Charge transfer with three strictly correlated electrons on 5 sites of a square lattice

A finite lattice model has three electrons, at most one per site. The sites are A (0,0), B (0,1), C (1,1), D (0,2), E (0,3):

  A
  B C
  D
  E

The Coulomb pair energy 120/r is rounded to w = 120, 85, 60, 54, 40 at squared distances r² = 1, 2, 4, 5, 9. For 0 ≤ x ≤ 0.9 the mean occupations are ρ = A 0.9, B 1 − x, C 0.5, D 0.5, E 0.1 + x. A plan is a mixture of configurations (lists of occupied sites) with these means, and V(x) is the least mean repulsion of any plan.

The pair energies are
    B   C   D   E
A 120  85  60  40
B     120 120  60
C          85  54
D             120

Lower bounds. For a potential u on the sites, let c be the least of repulsion minus summed u over the 10 configurations. Averaging over a plan gives V(x) ≥ c + Σ u_i ρ_i(x), a line of slope u_E − u_B. Each u below is optimal at the stated x, and a configuration that attains c is in brackets.
1. At x = 0, u = (91, 175, 105, 80, 0) has c = 325 − 371 = −46 (ABC) and Σuρ = 349.4 − 175x, so V ≥ 303.4 − 175x.
2. At x = 0.9, u = (0, 55, 14, 55, 4) has c = 220 − 59 = 161 (ABE) and Σuρ = 89.9 − 51x, so V ≥ 250.9 − 51x.
3. Lines 1 and 2 cross at x ≈ 0.42, where u = (0, 84, 14, 80, 0) has c = 300 − 164 = 136 (ABD) and Σuρ = 131 − 84x, so V ≥ 267 − 84x.
4. Lines 2 and 3 cross at x ≈ 0.49, where u = (0, 80, 14, 80, 4) has c = 220 − 84 = 136 (ABE) and Σuρ = 127.4 − 76x, so V ≥ 263.4 − 76x.

Upper bounds. At both ends, and wherever the highest line changes, a plan attains it:
x = 0: 0.5 ABD + 0.4 ABC + 0.1 BCE costs 0.5·300 + 0.4·325 + 0.1·234 = 303.4.
Lines 1 and 3, x = 36.4/91 = 0.4: 0.4 ABE + 0.4 ACD + 0.1 ABD + 0.1 BCE costs 0.4·220 + 0.4·230 + 0.1·300 + 0.1·234 = 233.4.
Lines 3 and 4, x = 3.6/8 = 0.45: 0.45 ABE + 0.45 ACD + 0.05 BCE + 0.05 BDE costs 0.45·220 + 0.45·230 + 0.05·234 + 0.05·300 = 229.2.
Lines 4 and 2, x = 12.5/25 = 0.5: 0.4 ABE + 0.4 ACD + 0.1 ADE + 0.1 BCE costs 0.4·220 + 0.4·230 + 0.1·220 + 0.1·234 = 225.4.
x = 0.9: 0.5 ADE + 0.4 ACE + 0.1 BCE costs 0.5·220 + 0.4·179 + 0.1·234 = 205.
Mixing neighbouring plans attains it in between, so V is exact throughout. Its greatest sag below its end-to-end chord is 26.27, and relative to that the largest gap was 8.1% with 2 lines and 1.2% with 3.

At a kink two potentials are optimal, so their difference stops a combination of counts n from fluctuating:
x | slope | in every optimal plan
0.4 | −175 → −84 | n(DE) = 1
0.45 | −84 → −76 | n(E) − n(B) = 0
0.5 | −76 → −51 | n(BD) = 1
For any bias b between −175 and −84, V(x) − bx is least at x = 0.4.